Is there a gap in a qubit chain with the moves 0001 ↔ 1000 and 0011 ↔ 1010?

Each site of an infinite chain has the states |0⟩, |1⟩, and H = Σhᵢ, where hᵢ acts on 4 consecutive sites as P₁ + P₂ + 2P₃, with orthogonal projectors on
P₁: 2|0001⟩ − |1000⟩
P₂: 2|0011⟩ − |1010⟩
P₃: the span of |1011⟩, |1101⟩, |1111⟩
Bound Δ, the infimum of the positive spectrum over all finite defects and domain walls between zero-energy states.

All bounds are rounded outwards (lower ones down, upper ones up). The percentage width comes from the printed bounds, as does the percentage after “at least”, which is rounded down.

The moves conserve the count N(1). Up to period 3, the repeating patterns on which no term acts are 0 and 001.

Upper bounds. H maps a finite defect in such patterns only to other shapes and positions of it, and any positive level among these is at least Δ (z is the Bloch phase per step, tried at ±1). A search of hundreds of defects for low levels gave these examples:
- …001001 1 010010… only hops, in steps of 3. On it 5H = 15 − 2z − 2z⁻¹. At z = 1 this is 11/5.
- …000 1 000… only hops, in steps of 3. On it 5H = 5 − 2z − 2z⁻¹. At z = 1 this is 1/5.
- …010010 1 000… reaches more than 1000 shapes. Keeping 3, 10, 40, 200, 1000 of them, always adding the narrowest neighbour (widths up to 4, 7, 12, 17, 22), and minimizing ⟨H²⟩/⟨H⟩, which ignores zero modes, gives Δ ≤ 0.476, 0.267, 0.156, 0.0838, 0.0690.

On 5 sites, h₁+h₂ splits the strings on which it acts into connected classes:
00001 01000 (and 3 more with this spectrum): [[4,−2], [−2,1]]/5, eigenvalues 0, 1
00011 01010 10001 11000: [[8,−2,−2,0], [−2,1,0,0], [−2,0,5,−2], [0,0,−2,1]]/5, characteristic polynomial x(x − 1)(5x² − 10x + 1), eigenvalues 0, (5 − 2√5)/5, 1, (5 + 2√5)/5
01011 (and 6 more with this spectrum): 2
10011 11010: [[4,−2], [−2,11]]/5, characteristic polynomial 5x² − 15x + 8, eigenvalues (15 − √65)/10, (15 + √65)/10
11011 (and 1 more with this spectrum): 4

On 7 sites, h₁+h₂+h₃+h₄ has these lowest classes:
0000101 0001100 0100001 0101000 1000100 1100000: [[4,0,−2,0,0,0], [0,8,0,−2,−2,0], [−2,0,5,−2,0,0], [0,−2,−2,2,0,0], [0,−2,0,0,5,−2], [0,0,0,0,−2,1]]/5, characteristic polynomial x(5x − 3)(x − 1)(5x − 7)(25x² − 50x + 4), eigenvalues 0, (5 − √21)/5, 3/5, 1, 7/5, …
0000110 0010100 0100010 0110000: [[8,−2,−2,0], [−2,1,0,0], [−2,0,5,−2], [0,0,−2,1]]/5, characteristic polynomial x(x − 1)(5x² − 10x + 1), eigenvalues 0, (5 − 2√5)/5, 1, (5 + 2√5)/5
the 12 strings connected to 0000111: eigenvalues 0, 0.0102, 0.0834, 0.0896, 0.187, …
0001011 0011001 1000011 1001010 1010001 1011000: [[14,0,−2,0,0,0], [0,4,0,0,−2,0], [−2,0,9,−2,−2,0], [0,0,−2,1,0,0], [0,−2,−2,0,6,−2], [0,0,0,0,−2,11]]/5, characteristic polynomial 625x⁶ − 5625x⁵ + 19175x⁴ − 30675x³ + 22916x² − 6720x + 440, eigenvalues 0.0899, 0.494, 1.20, 1.88, …
0010011 0011010 1010010: [[4,−2,0], [−2,15,−2], [0,−2,1]]/5, characteristic polynomial 25x³ − 100x² + 71x − 8, eigenvalues 0.139, 0.738, 3.12

Lower bounds. Let εₘ be the least nonzero level of m consecutive terms with open ends. Terms more than 3 apart commute, so their products are ≥ 0, and ‖h‖ ≤ 2. Squaring the block and adding its translates, as Knabe did, then gives Δ ≥ (mεₘ − 3² × 2)/(m − 3), which no length below makes positive. More flexibly, a semidefinite program makes Σᵢⱼhᵢhⱼ/(m − |i − j|) − γΣhᵢ/m + Y⊗1 − 1⊗Y ≥ 0 on the block, where Y acts on the excited states of m − 1 terms, within each class of strings that they connect. Over all translates Y cancels and only distant products are missing, so H² ≥ γH and Δ ≥ γ.
m | largest matrix | εₘ ≥ | in the class of | unknowns in Y | γ | seconds
4 | 12 | 0.0101 | 0000111 | 78 | fails (≈ −0.57) | 0.08
5 | 18 | 0.00375 | 00001011 | 281 | fails (≈ −0.22) | 0.2
6 | 27 | 0.00375 | 000001011 | 947 | fails (≈ −0.21) | 0.5
7 | 54 | 0.00375 | 0000100101 | 3199 | 0.0572 | 11
8 | 108 | 0.000923 | 00001001011 | – | not run | 0.3
9 | 213 | 0.000923 | 000001001011 | – | not run | 0.6

What mattered at m = 7. Each version of that inequality is limited by a worst block state (uncertified), whose products at distance 0, 1, … add up to about the best γ, in units of its energy. With Y = 0 it has 53, ≈0, 35, 3, ≈0, 9, <1% of its energy on successive terms, whereas Y forces equal shares.
version | % of its energy in the leading parts of h | products by distance | γ
Y = 0 | P₂: 55, P₃: 34, P₁: 11 | 1.340, 0.088, −1.458, −0.434, 0.0002, 0.068, ≈0 | none
no products beyond distance 3 | P₁: 44, P₂: 41, P₃: 15 | 1.147, −0.502, −0.028, −0.746 | none
full | P₁: 54, P₂: 41, P₃: 5 | 1.0444, −0.6668, −0.0007, −0.3618, 0.0207, 0.0020, 0.0195 | 0.0572

So 0.0572 ≤ Δ ≤ 0.0690, a width of 17% of the upper bound. The level ε₉ ≤ 0.000924, with 20, 44, 25, <1, 6, 5, ≈0, <1, <1% of its energy on successive terms (averaged over its degenerate states), lies at least 98% below Δ: the ends put it inside the bulk gap.